Barta's bound for the Heisenberg model on a 14-site fragment of the simple cubic lattice

For 14 spins 1/2, H = Σ Sᵢ·Sⱼ over 22 bonds: 1–2, 1–4, 1–8, 2–3, 2–5, 2–9, 3–6, 3–10, 4–5, 4–11, 5–6, 5–12, 6–13, 7–10, 8–9, 8–11, 9–10, 9–12, 10–13, 11–12, 11–14, 12–13. Bound the lowest energy E with total Sᶻ = 0, and the step from E to the lowest energy with Sᶻ = 1.

Bounds are rounded outwards (lower ones down, upper ones up) unless marked “about”. Errors and the step's range come from the printed bounds.

Rotating the sublattice {1,3,5,7,9,11,13} by π about z (Marshall) makes every exchange element −1/2, so E ≥ min Hψ/ψ for any ψ > 0 on the 3432 configurations with 7 spins down. By Lieb–Mattis the ground state has spin (7 − 7)/2 = 0, so E is its energy. If a counts antiparallel bonds, ψ = 1 has Hψ/ψ = 5.5 − a. As a is at most 22 and averages 22×2×7×7/(14×13) = 154/13, −16.5 ≤ E ≤ −6.346.

Take ψ = tᵃ with t = 1.26. Exchanging an antiparallel bond's spins adds −½t^(the change in a) to the diagonal energy. The worst configuration at each a:
a | configurations | down spins of the worst | Hψ/ψ
22 | 2 | {1,3,5,7,9,11,13} | −5.5 − ½(2t⁻³ + 4t⁻⁴ + 10t⁻⁵ + 6t⁻⁶) ≥ −9.118
20 | 2 | {2,4,6,7,8,10,12} | −4.5 − ½(4t⁻³ + 6t⁻⁴ + 6t⁻⁵ + 4t⁻⁶) ≥ −8.135
19 | 4 | {2,4,6,8,10,11,12} | −4 − ½(t³ + 2t⁻² + 4t⁻³ + 4t⁻⁴ + 5t⁻⁵ + 3t⁻⁶) ≥ −8.586
18 | 20 | {3,4,5,7,9,11,13} | −3.5 − ½(t⁴ + 2t⁻¹ + t⁻² + 4t⁻³ + 5t⁻⁴ + 3t⁻⁵ + 2t⁻⁶) ≥ −8.583
17 | 52 | {1,3,5,7,9,11,12} | −3 − ½(t⁵ + 3t⁻¹ + 2t⁻² + 5t⁻³ + 4t⁻⁴ + 2t⁻⁵) ≥ −8.767
16 | 70 | {1,3,6,7,9,11,12} | −2.5 − ½(t² + 2t + 1 + 5t⁻¹ + 3t⁻² + 3t⁻³ + t⁻⁴) ≥ −8.931
15 | 188 | {1,2,6,7,9,11,12} | −2 − ½(t² + 3t + 3 + 3t⁻¹ + 3t⁻² + 2t⁻³) ≥ −8.820
14 | 396 | {1,2,3,7,11,12,13} | −1.5 − ½(4t² + 4 + 6t⁻¹) ≥ −9.057
13 | 516 | {2,3,5,7,8,11,12} | −1 − ½(t³ + 7t + 4 + t⁻¹) ≥ −8.808
12 | 650 | {3,4,6,8,9,10,11} | −0.5 − ½(t³ + 4t² + 5t + 2) ≥ −8.826
11 | 624 | {1,3,4,8,10,11,13} | −½(t⁵ + 2t³ + 2t² + 4t + 2) ≥ −8.696
10 | 460 | {2,4,5,7,9,11,12} | 0.5 − ½(2t⁵ + t³ + 2t² + 5t) ≥ −8.414
9 | 272 | {3,8…13} | 1 − ½(t⁶ + 2t⁴ + 2t³ + t² + 2t + 1) ≥ −8.076
8 | 126 | {4,5,6,7,11,12,13} | 1.5 − ½(2t⁶ + 2t⁴ + 2t³ + 2t) ≥ −8.283
7 | 40 | {1…7} | 2 − ½(2t⁶ + t⁵ + 2t⁴ + t³ + t) ≥ −7.741
6 | 10 | {1,2,3,7,8,9,10} | 2.5 − ½(2t⁶ + 2t⁵ + 2t⁴) ≥ −7.198
So E ≥ −9.118. Raising t worsens the row a = 14, and lowering it a = 22. Numerically, those values of a hold 13% and 18% of the true state's weight.

For comparison, H is the sum of the stars of 1, 3 and 4 bonds around {1,3,5,7,9,11,13}, with the minima −(1 + 2)/4, −(3 + 2)/4 and −(4 + 2)/4, so E ≥ −0.75 − 3×1.25 − 3×1.5 = −9.

The eigenvector certifies −8.07446 ≤ E ≤ −8.07445. Barta's and Rayleigh's bounds, each optimized, with parameters counted after symmetry and errors relative to that upper end:
  tᵃ (1 parameter): −9.068 (12%) and −7.835 (3.0%)
  a factor per bond (12 parameters): −8.721 (8.0%) and −7.926 (1.8%)
  + pairs at distance 2 (28 parameters, 0.1 s): −8.631 (6.9%) and −7.971 (1.3%)
  + all pairs (42 parameters, 0.5 s): −8.441 (4.5%) and −8.010 (0.80%)
Rayleigh's best t is about 1.343, and at its unrounded value Barta's bound is about −11.4.

With 6 spins down, such functions give [−8.289, −7.803]. So by them alone the singlet–triplet gap lies between −8.289 + 8.01 = −0.279 and −7.803 + 8.441 = 0.638, which doesn't even show its sign. That sector's eigenvector certifies [−7.85330, −7.85329], and the two eigenvectors narrow the difference to [0.22115, 0.22117].